Free energy of the spin-½ XY antiferromagnet in a field on the cubic net of linked octahedra at T = 4

The infinite cubic net of linked octahedra has sites A to F in each cell (x,y,z). The bonds are A–B, A–C, A–D, A–E, A–F(0,0,−1), B–C, B–D, B–E(0,−1,0), B–F, C–D(−1,0,0), C–E, C–F, D–E, D–F, E–F and their translates, where a bare letter means cell 0. Each site has Pauli matrices X, Y, Z, and H is the sum of XᵢXⱼ + YᵢYⱼ over bonds and −2 Zᵢ over sites. Bound f = −T ln tr e^(−H/T) per site.

Bounds are rounded outwards (lower ones down, upper ones up). Gaps and their scale Δ come from the printed numbers, and Δ is rounded up.

Cover the lattice with copies of a tile of N sites. The product of their Gibbs states gives Nf ≤ −T ln tr e^(−H_tile/T) + ⟨cut bonds⟩ (Gibbs–Bogoliubov). For a lower bound, put bonds related by H's symmetries in one class, and divide each coupling in the tile by the share of its class that the tiles keep. H is then the mean of that tiling's symmetric images, and as f is concave in H, Nf is at least the scaled tile's free energy.

The tile 1 = A, 2 = B, 3 = C, 4 = D, 5 = E, 6 = F has these levels, with Sᶻ = ΣZᵢ/2.
Sᶻ = 0: −8, 4 − 4√7, −4√2 (×3), −4 (×2), 0 (×7), 4 (×2), 4√2 (×3), 4 + 4√7
Sᶻ = ±1: −2 − 2√5 (×2), 4 − 4√5, −4 (×3), 0 (×3), −2 + 2√5 (×2), 4 (×3), 4 + 4√5
Sᶻ = ±2: on ↑↑↑↑↑↓, ↑↑↑↑↓↑, ↑↑↑↓↑↑, ↑↑↓↑↑↑, ↑↓↑↑↑↑, ↓↑↑↑↑↑, [0, 2, 2, 2, 2, 0; 2, 0, 2, 2, 0, 2; 2, 2, 0, 0, 2, 2; 2, 2, 0, 0, 2, 2; 2, 0, 2, 2, 0, 2; 0, 2, 2, 2, 2, 0] gives −4 (×2), 0 (×3), 8
Sᶻ = ±3: 0
These are without the field, which adds −4 Sᶻ.
The trace is 3e^(3) + 2e^(2.62) + e^(2.24) + 7e^(2) + e^(1.65) + … ≈ 206.5, and the cut bonds average zero, so f ≤ −3.5535. It lacks a class of bond, and so gives no lower bound.

These are the bounds from the most compact tiles found, with times that leave out that search.
N | bonds kept | f ≥ | f ≤ | time
6 | 12 of 15 | – | −3.5535 | 0.01 s
12 | 25 of 30 | −4.0378 | −3.5692 | 3 s

Now order the sites by z, then y, then x, then letter. Give each a shield, a few earlier sites, and let h be its bonds to earlier sites plus its field. By strong subadditivity, f is at least the mean over sites of ⟨h⟩ − T[S(site and shield) − S(shield)]. Each term alone is at least −T ln λmax(R), where R is e^(−h/T) traced over the site.
A has the earlier neighbour F(0,0,−1), and R has eigenvalues 2.367, 2.410. Its shield then grows by D(−1,0,0), E(0,−1,0), F(0,1,−1).
B has the earlier neighbours A, E(0,−1,0), and R has eigenvalues 2.255, 2.483, 2.570, 2.798. Its shield then grows by D(−1,0,0), E(1,−1,0).
C has the earlier neighbours B, A, D(−1,0,0), and R has eigenvalues 2.367 (×2), 2.410 (×2), 2.604, 2.737, 3.213, 3.259. Its shield then grows by F(0,1,−1).
D has the earlier neighbours B, A, and R has eigenvalues 2.255, 2.483, 2.570, 2.798. Its shield then grows by C, E(1,−1,0).
E has the earlier neighbours D, C, A, and R has eigenvalues 2.367 (×2), 2.410 (×2), 2.604, 2.737, 3.213, 3.259. Its shield then grows by B.
F has the earlier neighbours E, D, C, B, and R spans 2.255 to 4.021.
So −(2/3) ln(2.410 × 2.798 × 3.259 × 2.798 × 3.259 × 4.021) gives f ≥ −4.47. The Markov entropy decomposition instead minimizes that mean over density matrices that agree wherever their images under H's symmetries overlap, with shields grown to k sites. Its gap to the best tiling's f ≤ −3.5692 is given relative to Δ = 0.888, the most that the best lower bound lets f lie below −T ln 2.
k | unknown averages | f ≥ | gap/Δ | time
1 | 52 | −3.7448 | 20% | 0.6 s
2 | 58 | −3.7304 | 18% | 0.4 s
3 | 82 | −3.6680 | 11% | 0.4 s
4 | 436 | −3.6602 | 10% | 4 s

These are some uncertified averages in the density matrices that attain those bounds, with a dash where none of them holds the sites.
average | k = 1 | k = 2 | k = 4
⟨XX⟩ on A, B | −0.161 | −0.162 | −0.138
⟨XX⟩ on A, F(0,0,−1) | −0.240 | −0.236 | −0.207
⟨Z⟩ on A | 0.371 | 0.373 | 0.383
⟨XX⟩ on A, D(−1,0,0) | 0.247 | 0.191 | 0.039
⟨XX⟩ on F(0,0,−1), D(−1,0,0) | – | −0.452 | −0.039
⟨XX⟩ on D, C | 0.500 | 0.499 | 0.117

With translations as the only lattice symmetry, k = 3 gives −3.6877. For comparison, the high-temperature series −T ln 2 − (9/2)T⁻¹ + (8/3)T⁻² + (121/12)T⁻³ is no bound. It is set beside the bounds on f here.
T | k = 3 ≥ | tiles ≤ | series
16 | −11.360 | −11.333 | −11.359
8 | −6.056 | −6.003 | −6.046
4 | −3.668 | −3.569 | −3.573
2 | −2.756 | −2.586 | −1.709
1 | −2.477 | −2.239 | 7.557